Klein–Gordon levels of a spinless particle in the Yukawa potential, from both sides

In the continuum in three dimensions (ħ = c = 1, unit mass), (E − V)²ψ = (1 − ∇²)ψ with V = −0.2e^(−0.005r)/r. The less singular solution is taken at r = 0. Bound the lowest positive E for ℓ = 0, ℓ = 1 and ℓ = 2. Errors are relative to the binding energy 1 − E.

Bounds are rounded outwards (lower ones down, upper ones up). Errors come from the printed numbers.

In each sector, and for any φ(r), completing a square gives 1 − ∇² ≥ M = 1 + φ′ + (2ℓ + 2)φ/r − φ². A solution needs (E − V)² ≥ M somewhere, and V ≤ 0, so E ≥ inf L with L = V + √M. From above, a trial energy E < 1 is at or above the level once ⟨(E − V)²⟩ ≥ 1 + ⟨p²⟩ in some state, so any reduced radial function u gives E ≤ ⟨V⟩ + √(1 + ⟨p²⟩ − ⟨V²⟩ + ⟨V⟩²). From a simple start, and with coefficients from convex optimization, each step adds the term that does best and can be rounded and proved in interval arithmetic, with near ties going to the shorter formula. A few of the others, picked by rank, are compared with it, using unrounded and uncertified optima. The tables give L at a few radii, the lower bound's error, and the time to round and prove it. Errors are measured from the middle of a validated node count's interval.

Take ℓ = 0. As V ≥ −0.2/r, N = ½ + √(0.25 − 0.04) ≈ 0.958258 gives E ≥ N/√(N² + 0.04) ≥ 0.97890 (4.9%).
1. With φ = 0.05/r + 0.202, M = 0.0475/r² + 0.3838/r + 0.959196 and L ≥ 0.97938, tightest at r ≈ 2.0 and ∞.
2. Adding 1/(20 + r) removes 83% of the error. That gain would be 96% as large with e^(−0.05r) and 47% with r/(400 + r²). With φ = 0.0418/r + 0.1999 + 0.11/(20 + r), M = 0.04005276/r² + 0.38308836/r + 0.96003999 + 0.210804/(r(20 + r)) − 0.043978/(20 + r) − 0.1221/(20 + r)² and L ≥ 0.979804, tightest at r ≈ 4.6.
3. Adding r e^(−0.05r) removes 94% of the error. That gain would be 99.9% as large with r/(400 + r²) and 51% with r/(2 + r). With φ = 0.0418/r + 0.1995 + 0.0954/(20 + r) + 0.000234r e^(−0.05r), φ′ + 2φ/r = 0.0418/r² + 0.399/r + 0.0954(40 + r)/(r(20 + r)²) + 0.0000117(60 − r)e^(−0.05r) and L ≥ 0.9798841, tightest at r ≈ 7.6.
4. Adding r/(100 + r²) removes 63% of the error. That gain would be 98% as large with r/√(100 + r²) and 30% with e^(−0.5r). With φ = 0.041743/r + 0.1995 + 0.0961/(20 + r) + 0.00028r e^(−0.05r) − 0.00489r/(100 + r²), φ′ + 2φ/r = 0.041743/r² + 0.399/r + 0.0961(40 + r)/(r(20 + r)²) + 0.000014(60 − r)e^(−0.05r) − 0.00489(300 + r²)/(100 + r²)² and L ≥ 0.9798872, tightest at r ≈ 2.8 and 10.
A node count gives 0.979888994 < E < 0.979888995.
step | L(0.9) | L(3) | L(6.2) | L(11) | L(20) | error | time
1 | 0.98056 | 0.97951 | 0.97983 | 0.98003 | 0.98015 | 2.5% | 40 ms
2 | 0.980426 | 0.979839 | 0.979821 | 0.979922 | 0.980084 | 0.42% | 0.1 s
3 | 0.9798870 | 0.9798872 | 0.9798847 | 0.9798882 | 0.9799382 | 0.024% | 0.2 s
4 | 0.9798889 | 0.9798873 | 0.9798883 | 0.9798873 | 0.9799162 | 0.0089% | 0.4 s
u = r e^(−0.21r) has ⟨p²⟩ = 0.0441, ⟨V⟩ = −37044/903125 ≈ −0.0410176 and ⟨V²⟩ = 9261/2687500 ≈ 0.0034460, so the root is about 1.0209488 and E ≤ 0.979932 (0.21%). u = r^0.96 e^(−0.205r) has ⟨p²⟩ ≈ 0.045679348, ⟨V⟩ ≈ −0.041725859 and ⟨V²⟩ ≈ 0.003723149, so the root is about 1.021615019 and E ≤ 0.97988916 (0.00082%). The Schrödinger level, near 0.98098 with its rest mass, is too high by about 5.4%.

Take ℓ = 1. As V ≥ −0.2/r, N = ½ + √(2.25 − 0.04) ≈ 1.98661 gives E ≥ N/√(N² + 0.04) ≥ 0.99497 (23%).
1. With φ = 0.15/r + 0.0928, M = 0.4275/r² + 0.34336/r + 0.99138816 and L ≥ 0.99568, tightest at r ≈ 14 and ∞.
2. Adding 1/(100 + r) removes 88% of the error. That gain would be 97% as large with e^(−0.01r). With φ = 0.0134/r + 0.0906 + 1.1/(100 + r), M = 0.04002044/r² + 0.35997192/r + 0.99179164 + 4.37052/(r(100 + r)) − 0.19932/(100 + r) − 2.31/(100 + r)² and L ≥ 0.995884, tightest at r ≈ 20.
3. Adding e^(−0.02r) removes 99% of the error. That gain would be about as large with r e^(−0.01r). With φ = 0.0134/r + 0.0903 + 1.703/(100 + r) − 0.0071476e^(−0.02r), φ′ + 4φ/r = 0.0402/r² + 0.3612/r + 1.703(400 + 3r)/(r(100 + r)²) + 0.000142952(r − 200)e^(−0.02r)/r and L ≥ 0.99591117, tightest at r ≈ 11 and 32.
A node count gives 0.9959113741 < E < 0.9959113743.
step | L(6) | L(14) | L(23) | L(36) | L(60) | error | time
1 | 0.99745 | 0.99569 | 0.99581 | 0.99599 | 0.99614 | 5.7% | 80 ms
2 | 0.996090 | 0.995898 | 0.995887 | 0.995921 | 0.995990 | 0.67% | 0.1 s
3 | 0.99591211 | 0.99591121 | 0.99591127 | 0.99591122 | 0.99591427 | 0.0050% | 0.2 s
u = r² e^(−0.1r) has ⟨p²⟩ = 0.01, ⟨V⟩ = −25600/2825761 ≈ −0.009059506 and ⟨V²⟩ = 16/138915 ≈ 0.000115178, so the root is about 1.004971092 and E ≤ 0.99591159 (0.0053%). u = r^1.99 e^(−0.0998r) has ⟨p²⟩ ≈ 0.0100604768, ⟨V⟩ ≈ −0.0090895418 and ⟨V²⟩ ≈ 0.0001161486, so the root is about 1.0050009691 and E ≤ 0.995911428 (0.0013%).

Take ℓ = 2. As V ≥ −0.2/r, N = ½ + √(6.25 − 0.04) ≈ 2.99199 gives E ≥ N/√(N² + 0.04) ≥ 0.99777 (66%).
1. With φ = 0.5/r + 0.054, M = 2.25/r² + 0.27/r + 0.997084 and L ≥ 0.99851, tightest at r ≈ 36.
2. Adding r/(200 + r) removes 91% of the error. That gain would be 98% as large with r e^(−0.02r). With φ = 0.009/r + 0.0683 − 0.0163r/(200 + r), M = 0.044919/r² + 0.4085706/r + 0.99533511 − 0.1138066/(200 + r) + 0.00222658r/(200 + r) + 0.0163r/(200 + r)² − 0.00026569r²/(200 + r)² and L ≥ 0.99864, tightest at r ≈ 45.
3. Adding e^(−0.01r) removes 99% of the error. That gain would be 99.7% as large with r e^(−0.005r). With φ = 0.00802/r + 0.079 − 0.0325r/(200 + r) − 0.012218e^(−0.01r), φ′ + 6φ/r = 0.0401/r² + 0.474/r − 0.065(700 + 3r)/(200 + r)² + 0.00012218(r − 600)e^(−0.01r)/r and L ≥ 0.99865283, tightest at r ≈ 35 and 74.
A node count gives 0.9986529896 < E < 0.9986529897.
step | L(20) | L(33) | L(51) | L(75) | L(100) | error | time
1 | 0.99902 | 0.99852 | 0.99858 | 0.99871 | 0.99879 | 11% | 50 ms
2 | 0.998704 | 0.998648 | 0.998642 | 0.998657 | 0.998675 | 0.96% | 0.1 s
3 | 0.99865394 | 0.99865284 | 0.99865290 | 0.99865284 | 0.99865329 | 0.012% | 0.2 s
u = r³ e^(−0.065r) has ⟨p²⟩ = 0.004225, ⟨V⟩ ≈ −0.003455251 and ⟨V²⟩ ≈ 0.000015556, so the root is about 1.002108469 and E ≤ 0.99865322 (0.017%). u = r^2.95 e^(−0.0641r) has ⟨p²⟩ ≈ 0.0042495129, ⟨V⟩ ≈ −0.0034676115 and ⟨V²⟩ ≈ 0.0000157380, so the root is about 1.0021206510 and E ≤ 0.998653040 (0.0037%).

Without the node counts, the best bounds above put the steps from one of these levels to the next between 0.0160220 and 0.0160243, and between 0.00274140 and 0.00274187.